Ground-state energy in 4 dimensions of jellium with the Riesz repulsion 1/√r

Identical classical particles lie in 4 dimensions at mean density 1, with the pair energy v(r) = 1/√r. A uniform neutralizing background removes the k = 0 Fourier component. Bound e₀, the infimum of the energy per particle e over all periodic configurations, with any cell and any number of particles in it.

Bounds are rounded outwards (lower ones down, upper ones up). Gaps come from the printed bounds, and shares of the slack are rounded so that they add up.

The potential is a mixture of Gaussians, v = ∫ exp(−τr²) dμ with dμ = τ^(−3/4) dτ/Γ(1/4). Each is positive and has a positive transform, so it contributes at least the larger of 0 and [(π/τ)² − 1]/2, before the background is subtracted. So split v at τ = π into the narrow part s = Γ(1/4, πr²)/(Γ(1/4) √r) and the wide part w, with ŵ(k) = ∫₀^π (π/τ)² exp(−π²k²/τ) dμ. Poisson summation gives
e = b + ½ Σ n s(r) + ½ Σ m ŵ(k),
where n is the mean number of partners at distance r, m ≥ 0 is the Bragg intensity at |k| > 0 (1 for each reciprocal vector of a lattice), and transforms use exp(−2πik·x). Both sums are nonnegative, as in Onsager's argument, so e₀ ≥ b = [−ŝ(0) − w(0)]/2 ≈ (−0.20983 − 1.468813)/2, which rounds down to −0.839322.

Crystals, with both sums taken over all shells and their tails bounded:
crystal | first two r (n) | ½ Σ n s | first two k (m) | ½ Σ m ŵ | e, at most
D₄ | 1.189 (24), 1.682 (24) | 0.010264 | 1.189 (24), 1.682 (24) | 0.013622 | −0.81543
A₄* | 1.094 (10), 1.34 (20) | 0.01188 | 1.156 (20), 1.636 (30) | 0.01547 | −0.81197
A₄ | 1.156 (20), 1.636 (30) | 0.01150 | 1.094 (10), 1.34 (20) | 0.01621 | −0.81161
ℤ⁴ | 1 (8), 1.414 (24) | 0.018148 | 1 (8), 1.414 (24) | 0.026255 | −0.79491

The sums can't both be small. For any radial Schwartz function g, Σ n g(r) − Σ m ĝ(k) = ĝ(0) − g(0), so g ≤ s and ĝ ≥ −ŵ give Cohn and Kumar's bound e₀ ≥ b + [ĝ(0) − g(0)]/2. One shell, the same in r and k, satisfies this identity for every cubic in x = πr² times e⁻ˣ if x² − 6x + 6 = 0 and n = m = eˣ/(x − 1). The larger root is x = 4.732, so r = 1.2273 and n = 30.42. A cubic can thus gain at most (30.42/2)(0.0006016 + 0.0007872), which rounds up to 0.0212. With x = πr² and y = πk², the transform takes x, x², x³ times e⁻ˣ to 2 − y, 6 − 6y + y², 24 − 36y + 12y² − y³ times e⁻ʸ. So
g = (−0.0371 + 0.00407x + 0.0156x² − 0.00249x³) e⁻ˣ has
ĝ = (0.00488 − 0.00803y − 0.01428y² + 0.00249y³) e⁻ʸ.
Interval arithmetic proves both inequalities for this pair, which gains 0.02099: e₀ ≥ −0.8184.

Optimized polynomials, verified in the same way. Gaps are relative to the correlation energy, 0.8154, by which the upper bound undercuts the 0 of uncorrelated particles. The shells (uncertified) are the first with a weight over 0.001 in the relaxed optimum, the cheapest n, m ≥ 0 that obey Poisson's formula to that degree. No configuration need have them.
degree | r (n) | k (m) | lower bound | gap | seconds
3 | 1.227 (30.4) | 1.227 (30.4) | −0.81820 | 0.34% | 0.07
7 | 1.207 (26.9), 1.938 (101) | 1.207 (26.9), 1.938 (101) | −0.81664 | 0.15% | 0.1
11 | 1.204 (26.5), 1.904 (83.1) | 1.205 (26.5), 1.904 (83.1) | −0.81649 | 0.13% | 0.1
19 | 1.204 (26.4), 1.891 (76.1) | 1.204 (26.4), 1.891 (76.1) | −0.81645 | 0.13% | 0.2
31 | 1.204 (26.4), 1.89 (75.7) | 1.204 (26.4), 1.89 (75.7) | −0.81644 | 0.12% | 0.2
So −0.81644 ≤ e₀ ≤ −0.81543.

On the D₄ crystal, the slack n (s − g)/2 or m (ŵ + ĝ)/2 of the last g is shared as 4.3% at r = 1.189, 37.6% at r = 1.682, 6.6% at r = 2.06, 4.9% at k = 1.189, 39.1% at k = 1.682, 6.7% at k = 2.06 and 0.8% farther out.

With the g of degree 31, Σ n (s − g) is at most twice the gap of 0.00101 in any configuration at least as good as the best crystal here. For r ≤ 0.95, s − g ≥ 0.0035, so a particle averages at most 0.58 partners there, where an ideal gas has 4.0.